The transverse-field Ising model on an 8-site fragment of the triangular lattice, at Γ = 1

With Pauli matrices on 8 sites, H = C − Γ Σ Xᵢ and C = Σ J ZᵢZⱼ over 10 bonds:
J = 2 on 2–4
J = 1 on 1–2, 2–3, 3–4, 4–5
J = −1 on 5–6, 5–7, 6–7, 6–8, 7–8
Bound the lowest energy E₀.

Bounds are rounded outwards (lower ones down, upper ones up), and the values g(b) are rounded down before they are summed. Errors come from the printed bounds.

C is least, −9, in 4 configurations, such as {1,4} down, which frustrates 2–3. So −9 − 8×1 = −17 ≤ E₀ ≤ −9. Give each site half of its bonds' energy, of size at most ½Σ|J|. Xᵢ anticommutes with that, so E₀ ≥ −√(1² + 0.5²) − 2×√(1² + 1²) − 3×√(1² + 1.5²) − 2×√(1² + 2²) ≥ −13.827.

No off-diagonal element is positive, so E₀ ≥ min Hψ/ψ over configurations, for any ψ > 0 (Barta). Take ψ = r^(C/2) with r = 0.696. If flipping site i raises C by 2bᵢ, then Hψ/ψ = Σ g(bᵢ) with g(b) = −b/2 − 0.696ᵇ, which is at least −2.235 at b = 4, −1.838 at 3, −1.485 at 2, −1.196 at 1, −1 at 0, −0.937 at −1, −1.065 at −2, −1.467 at −3, −2.262 at −4. The worst configuration at each value of C:
C | configurations | down spins of the worst | Hψ/ψ
−9 | 4 | {1,4} | g(4) + 3g(3) + 2g(2) + g(1) + g(0) ≥ −12.915
−7 | 10 | {4} | g(4) + 3g(3) + g(2) + 2g(0) + g(−1) ≥ −12.171
−5 | 16 | {1,2,4} | 3g(3) + 2g(2) + g(0) + g(−1) + g(−2) ≥ −11.486
−3 | 40 | {2,3,4} | 3g(3) + g(2) + g(1) + 3g(−2) ≥ −11.39
−1 | 64 | {1,2,3,4} | 3g(3) + g(2) + g(−1) + 2g(−2) + g(−4) ≥ −12.328
1 | 52 | {} | 2g(3) + g(2) + g(1) + g(−1) + g(−2) + 2g(−4) ≥ −12.883
3 | 32 | {2,3,4,5} | g(2) + 3g(1) + 2g(−2) + g(−3) + g(−4) ≥ −10.932
5 | 24 | {1…5} | g(2) + 2g(1) + g(−1) + g(−2) + g(−3) + 2g(−4) ≥ −11.87
7 | 12 | {6} | g(1) + g(0) + 2g(−1) + g(−2) + g(−3) + 2g(−4) ≥ −11.126
9 | 2 | {6,7} | 3g(−1) + 2g(−2) + g(−3) + 2g(−4) ≥ −10.932
So Barta's bound is E₀ ≥ −12.915.

The eigenvector certifies −11.66612 ≤ E₀ ≤ −11.66611. It has mean X ≈ 0.56, and weight ≈ 0.58 on the 4 minima of C. Optimized Barta and Rayleigh bounds, with sizes counted after symmetry, and errors from that upper end relative to the 2.66611 that it gains below −9:
  log ψ ∝ C (1 parameter): −12.906 (47%) and −11.395 (10%)
  a weight per bond (8 parameters): −12.240 (22%) and −11.464 (7.6%)
  + ZᵢZⱼ at distance 2 (14 parameters): −11.914 (9.3%) and −11.607 (2.2%)
  + all ZᵢZⱼ (22 parameters): −11.816 (5.6%) and −11.642 (0.90%)
  + any function of each bᵢ (26 parameters): −11.759 (3.5%) and −11.655 (0.42%)
Minimizing ⟨H⟩ subject only to ⟨O†O⟩ ≥ 0 needs no enumeration. It gives −11.975 (12%; 73 moments) with O spanned by 1 and single Paulis, −11.974 (12%; 134 moments) with bond ZZ too and −11.682 (0.60%; 634 moments, 0.1 s) with all bond strings.

The two simple lower bounds at other fields, each retuned, with wC shared out among the sites and the rest bounded by C's minimum:
Γ | w | anticommutation ≥ | r | Barta ≥ | E₀ ≤
0.25 | 0.25 | −10.21 | 0.49 | −9.60 | −9.35
3 | 1 | −26.64 | 0.857 | −26.27 | −25.11
10 | 1 | −80.85 | 0.9519 | −80.74 | −80.32